Local energies of the spin-½ XXZ J₁–J₂ chain

Each site n ∈ ℤ has a spin Sₙ of length ½ (ħ = 1), and

H = Σₙ [SˣₙSˣₙ₊₁ + SʸₙSʸₙ₊₁ − 0.5 SᶻₙSᶻₙ₊₁ − 2 (SˣₙSˣₙ₊₂ + SʸₙSʸₙ₊₂) + SᶻₙSᶻₙ₊₂].

Bound the ground-state energy per site, e, by Barta's inequality with Jastrow functions.

Bounds are rounded outwards (lower ones down, upper ones and ⟨H⟩ up), but a fraction's decimal after ≈ is rounded to the nearest. Gaps come from the printed bounds.

Turning S₁, S₃, … by π about z leaves no positive off-diagonal element. The ground state is then nonnegative, so for any ψ > 0, e is an average of the local energy Hψ/ψ per site over configurations, and at least its minimum.

For ψ = 1 the local energy is 0.125 on the repeated pattern ↑, −0.125 on ↑↓, −25/24 on ↑↑↓, −0.75 on ↑↑↑↓ and −1.5 on ↑↑↓↓, and a search of all patterns finds nothing lower than −1.5.

For ψ = Πₙ u^(2 SᶻₙSᶻₙ₊₁), lowering Sᶻₙ and raising Sᶻₙ₊₁ multiplies ψ by u^(−2Sᶻₙ₋₁ + 2Sᶻₙ₊₂); lowering Sᶻₙ and raising Sᶻₙ₊₂, by u^(−2Sᶻₙ₋₁ + 2Sᶻₙ₊₃) (with the values before the move).

pattern | local energy | at u = 5/4
↑ | 0.125 | 0.1250
↑↓ | 0.375 − 0.5u² | −0.4063
↑↑↓ | −0.375 − (2/3)u² | −1.4167
↑↑↑↓ | −0.75 | −0.7500
↑↑↓↓ | −1.25 − 0.25u⁻² | −1.4100

Each piece of the local energy depends on at most five consecutive spins, so a configuration is a path through overlapping words, and the lowest is a cycle. The table shows a few, including the lowest from a search of them all, the pattern ↑↑↓, so e ≥ −17/12 ≈ −1.4167.

For ψ = Πₙ u^(2 SᶻₙSᶻₙ₊₁) v^(2 SᶻₙSᶻₙ₊₂), lowering Sᶻₙ and raising Sᶻₙ₊₁ multiplies ψ by u^(−2Sᶻₙ₋₁ + 2Sᶻₙ₊₂) v^(−2Sᶻₙ₋₂ + 2Sᶻₙ₋₁ − 2Sᶻₙ₊₂ + 2Sᶻₙ₊₃); lowering Sᶻₙ and raising Sᶻₙ₊₂, by u^(−2Sᶻₙ₋₁ + 2Sᶻₙ₊₃) v^(−2Sᶻₙ₋₂ + 2Sᶻₙ₊₄).

pattern | local energy | at u = 24/25, v = 17/21
↑ | 0.125 | 0.1250
↑↓ | 0.375 − 0.5u²v⁻⁴ | −0.6980
↑↑↓ | −1/24 − (1/3)v² − (2/3)u² | −0.8745
↑↑↑↓ | −0.25 − 0.5v² | −0.5777
↑↑↓↓ | −0.25 − 0.25u⁻²v⁴ − v² | −1.0218
↑↑↑↓↓↓ | −0.125 − (5/6)u⁻² | −1.02922
↑↑↓↑↓↓↑↓ | −0.1875 − 0.5u²v⁻² − 0.125u² | −1.0059

With words of seven spins, the search finds no cycle below the pattern ↑↑↑↓↓↓, so e ≥ −1.0293.

A matrix-product state of bond dimension 32 gives e ≤ −0.918. Each row below optimizes one factor for every product of z components of its type and of even degree. The factors printed above were simplified, so a row of the same type can do better. A gap is the distance to −0.918 as a fraction of |e| ≈ 0.918.

products | factors | e ≥ | gap | some lowest patterns | ⟨H⟩ in ψ | time
pairs, distance ≤ 1 | 1 | −1.411 | 54% | ↑↑↓, ↑↑↓↓ | −0.656 | 0.01 s
pairs, distance ≤ 2 | 2 | −1.019 | 11% | ↑↑↓↓, ↑↑↑↓↓↓, ↑↑↓↑↓↓↑↓ | −0.863 | 0.01 s
pairs, distance ≤ 3 | 3 | −1.018 | 11% | ↑↑↓↓, ↑↑↑↓↓↓, ↑↑↑↑↓↓↓↓ | −0.863 | 0.02 s
pairs, distance ≤ 4 | 4 | −1.005 | 9.5% | ↑↓, ↑↑↓↓, ↑↑↑↑↓↓↓↓ | −0.870 | 0.03 s
pairs, distance ≤ 5 | 5 | −1.005 | 9.5% | ↑↓, ↑↑↓↓, ↑↑↑↑↓↓↓ | −0.858 | 0.1 s
pairs, distance ≤ 6 | 6 | −0.981 | 6.9% | ↑↓, ↑↑↓↓, ↑↑↑↑↓↓↓↓ | not computed | 0.5 s
degree ≤ 4, distance ≤ 5 | 15 | −0.978 | 6.5% | ↑↓, ↑↑↓↓, ↑↑↑↑↓↓↓↓ | −0.890 | 0.3 s
degree ≤ 4, distance ≤ 6 | 26 | −0.950 | 3.5% | ↑↓, ↑↑↓↓, ↑↑↑↑↑↓↓↓↓↓ | not computed | 2 s

So local energies and that state give −0.950 ≤ e ≤ −0.918. The lower bound comes from the optimized factors of the row “degree ≤ 4, distance ≤ 6”, by a separate certificate that is not printed. For comparison, locally translation-invariant density matrices on seven spins give e ≥ −0.973 (0.1 s), a gap of 0.055, which is 1.7 times wider than the 0.032 of local energies.